The best shape of cluster for the attractive Hubbard model on a two-dimensional net with four-rings and four sites per cell at n = 3/4

Spin-½ electrons move on an infinite two-dimensional lattice with sites A, B, C and D in each cell. Each cell's bonds, with the far end's cell offset in brackets, are of three types:
  α: A–D, B–D, A–D(1,1), D–B(1,1)
  β: C–D, C–D(1,1)
  γ: A–B(1,0), B–A(0,1)
Coordination numbers are 4 for A and B, 2 for C, and 6 for D.

  H = −Σ_bonds t T_ij + Σ_sites U d_i,

with T_ij = Σ_σ (c†_iσ c_jσ + h.c.), n_i = n_i↑ + n_i↓ and d_i = n_i↑ n_i↓. Here t = 1 and U = −4. There are n = 3/4 electrons per site, or 3 per cell, and e is the ground-state energy per site.

Which of these clusters of five sites gives the highest lower bound on e? Sites are named by position, so B10 is site B of cell (1,0).
  (a) B00 D00 A01 C01 D01
  (b) A00 D00 B10 C11 D11
  (c) A00 B10 C11 D11 D22
  (d) A00 C00 D00 B10 A11
  (e) B00 A01 C01 D01 B11
  (f) A00 C00 D00 A01 B11
  (g) A00 C00 B10 C11 D11
  (h) A00 C00 D00 B10 D11
  (i) A00 C00 B10 A11 D11

Bounds are rounded outwards (lower ones down, upper ones up). Gaps come from the printed numbers.

Averaging a ground state over the lattice's symmetries keeps its energy and gives equivalent terms equal means. The equivalent sites are A ~ B. So if a cluster operator h has the same total coefficient, for each type of term, as one cell of H − μ Σ n_i, then 4e − 3μ = ⟨h⟩, which is at least the lowest level λ of h over all sectors of particle number and Sᶻ. Each bound has its own best μ, and a cluster's means refer to a mixture of the lowest states of h with the right density. A cell has four α bonds, two β bonds and two γ bonds, so with the sites numbered as listed, equal weights are:
cluster | bonds | shape | weight of a bond (α, β, γ) | of a site (A, C, D)
(a) | α 12 35, β 45, γ 13 | path | 2, 2, 2 | 1, 1, 1/2
(b) | α 12 15, β 45, γ 13 | tree | 2, 2, 2 | 1, 1, 1/2
(c) | α 14, β 34 35, γ 12 | path | 4, 1, 2 | 1, 1, 1/2
(d) | α 13, β 23, γ 14 45 | path | 4, 2, 1 | 2/3, 1, 1
(e) | α 24, β 34, γ 12 25 | tree | 4, 2, 1 | 2/3, 1, 1
(f) | α 13 35, β 23, γ 45 | tree | 2, 2, 2 | 2/3, 1, 1
(g) | α 15, β 25 45, γ 13 | tree | 4, 1, 2 | 1, 1/2, 1
(h) | α 13 15, β 23 25, γ 14 | 4-ring, one dangling site | 2, 1, 2 | 1, 1, 1/2
(i) | α 15 45, β 25, γ 13 34 | 4-ring, one dangling site | 2, 2, 1 | 2/3, 1, 1

Upper bounds come from trial states. Uncorrelated sites, filled at random so as to minimize just the on-site terms, have energy −1.5. A BCS state (on-site pair amplitudes up to 0.34) gives e ≤ −2.2490. Separate strips holding 5/6 of the bonds, in matrix-product states of bond dimension 50, give e ≤ −2.1723. A gap is the distance from a lower bound to −2.2490, relative to the energy −1.5 + 2.2490 = 0.7490 gained over the uncorrelated sites.

Each bound is at its best μ. N lists the particle numbers in one optimal mixture, with uncertified probabilities.
cluster | equal weights | optimized weights | gap | N | seconds
(a) | −3.4309 | −3.3229 | 143% | 4 (0.952), 5 (0.044), others (0.004) | 0.2
(b) | −3.3250 | −3.1040 | 114% | 4 (0.95), 6 (0.05) | 0.2
(c) | −3.6220 | −3.3215 | 143% | 3 (0.04), 4 (0.91), 5 (0.05) | 0.2
(d) | −3.6022 | −3.3347 | 145% | 2 (0.06), 3 (0.15), 4 (0.72), 5 (0.06), 6 (0.01) | 0.2
(e) | −3.4396 | −3.2448 | 133% | 2 (0.12), 4 (0.88) | 0.1
(f) | −3.3112 | −3.1915 | 126% | 2 (0.05), 4 (0.95) | 0.1
(g) | −3.3744 | −3.2710 | 136% | 2 (0.306), 3 (0.119), 4 (0.575) | 0.1
(h) | −2.9517 | −2.8914 | 86% | 2 (0.24), 4 (0.76) | 0.1
(i) | −2.9538 | −2.9271 | 91% | 2 (0.20), 4 (0.80) | 0.1

Cluster (h) is best either way. Here a cluster with more bonds always gives the better optimized bound. Reweighting helps (c) most, by 0.3005.

The weights of (d), at μ = −2.68, round to
  h = −4 T_13 − 2 T_23 − 2 T_14 − 8.44 d_1 + 0.44 d_4 − 4 d_2 − 4 d_3 + 5.22 n_1 + 0.14 n_4 + 2.68 n_2 + 2.68 n_3.
With 0, 1, 2, … electrons the lowest levels are about 0.00, −1.67, −5.305, −5.305, −5.305, −5.298, −5.293, −3.91, −3.04, 2.40, 5.44. The proved minimum gives e ≥ [−5.3047 − 2.68 × 3]/4 ≥ −3.3362. A separate certificate, not shown, has less rounded coefficients, and its own minimum over all particle numbers gives −3.3347.

The weights of (i), at μ = −2.45, round to
  h = −4(T_15 + T_45)/2 − 2 T_25 − 2(T_13 + T_34)/2 − 7.36(d_1 + d_4)/2 − 0.64 d_3 − 4 d_2 − 4 d_5 + 4.01(n_1 + n_4)/2 + 0.89 n_3 + 2.45 n_2 + 2.45 n_5.
The levels are about 0.00, −1.52, −4.359, −3.98, −4.358, −3.59, −4.11, −2.88, −2.21, 1.35, 3.60. The proved minimum gives e ≥ [−4.3587 − 2.45 × 3]/4 ≥ −2.9272. A separate certificate with less rounded coefficients gives −2.9271.

For (h), at μ = −2.52, h is the sum over rows of the coefficient times the average of the operators.
operators | equal share | mean at equal shares (uncertified) | optimized coefficient, rounded
d_i on A and B, total −8:
  d_1 | 1/2 | 0.32 | −8.67
  d_4 | 1/2 | 0.25 | 0.67
n_i on A and B, total 5.04:
  n_1 | 1/2 | 1.02 | 4.99
  n_4 | 1/2 | 0.71 | 0.05
The terms that leave no choice add −4(T_13 + T_15)/2 − 2(T_23 + T_25)/2 − 2 T_14 − 4 d_2 − 4(d_3 + d_5)/2 + 2.52 n_2 + 2.52(n_3 + n_5)/2.
The levels are about 0.00, −1.42, −4.009, −3.94, −4.005, −3.52, −3.57, −2.41, −1.77, 1.92, 4.16. The proved minimum gives e ≥ [−4.0090 − 2.52 × 3]/4 ≥ −2.8923. A separate certificate with less rounded coefficients gives −2.8914. Equal weights let ⟨n_1⟩ exceed ⟨n_4⟩ by 0.31, and the optimum brings both to about 0.92.

The gap 0.6424 of (h) splits among the terms of H by the difference of their uncertified means:
term | coefficient per site | mean in the bound | in the best trial state | part of the gap
T_ij on α bonds | −1 | 0.8980 | 0.5836 | 0.3144
T_ij on β bonds | −0.5 | 0.7568 | 0.6201 | 0.0684
T_ij on γ bonds | −0.5 | 1.3601 | 0.6534 | 0.3534
d_i on A and B | −2 | 0.2899 | 0.2595 | 0.0608
d_i on C | −1 | 0.2194 | 0.1463 | 0.0731
d_i on D | −1 | 0.1358 | 0.3634 | −0.2276
These approximate parts add up to 0.6425.

Two shapes can share H, each adding its own λ. Pairing (h) with (i) gives −2.8125, with (e) −2.8700 and with (d) −2.8907, and pairing it with (a), (b), (c), (f) or (g) gains nothing at this precision.

Result: −2.8125 ≤ e ≤ −2.2490, a gap of 75%. The lower bound comes from pairing (h) with (i), by a separate certificate that is not shown.

With U set to zero, the optimized bounds become (a) −2.5916, (b) −2.3719, (c) −2.5913, (d) −2.5916, (e) −2.4980, (f) −2.4425, (g) −2.5106, (h) −2.1156 and (i) −2.1085, so now (i) is best.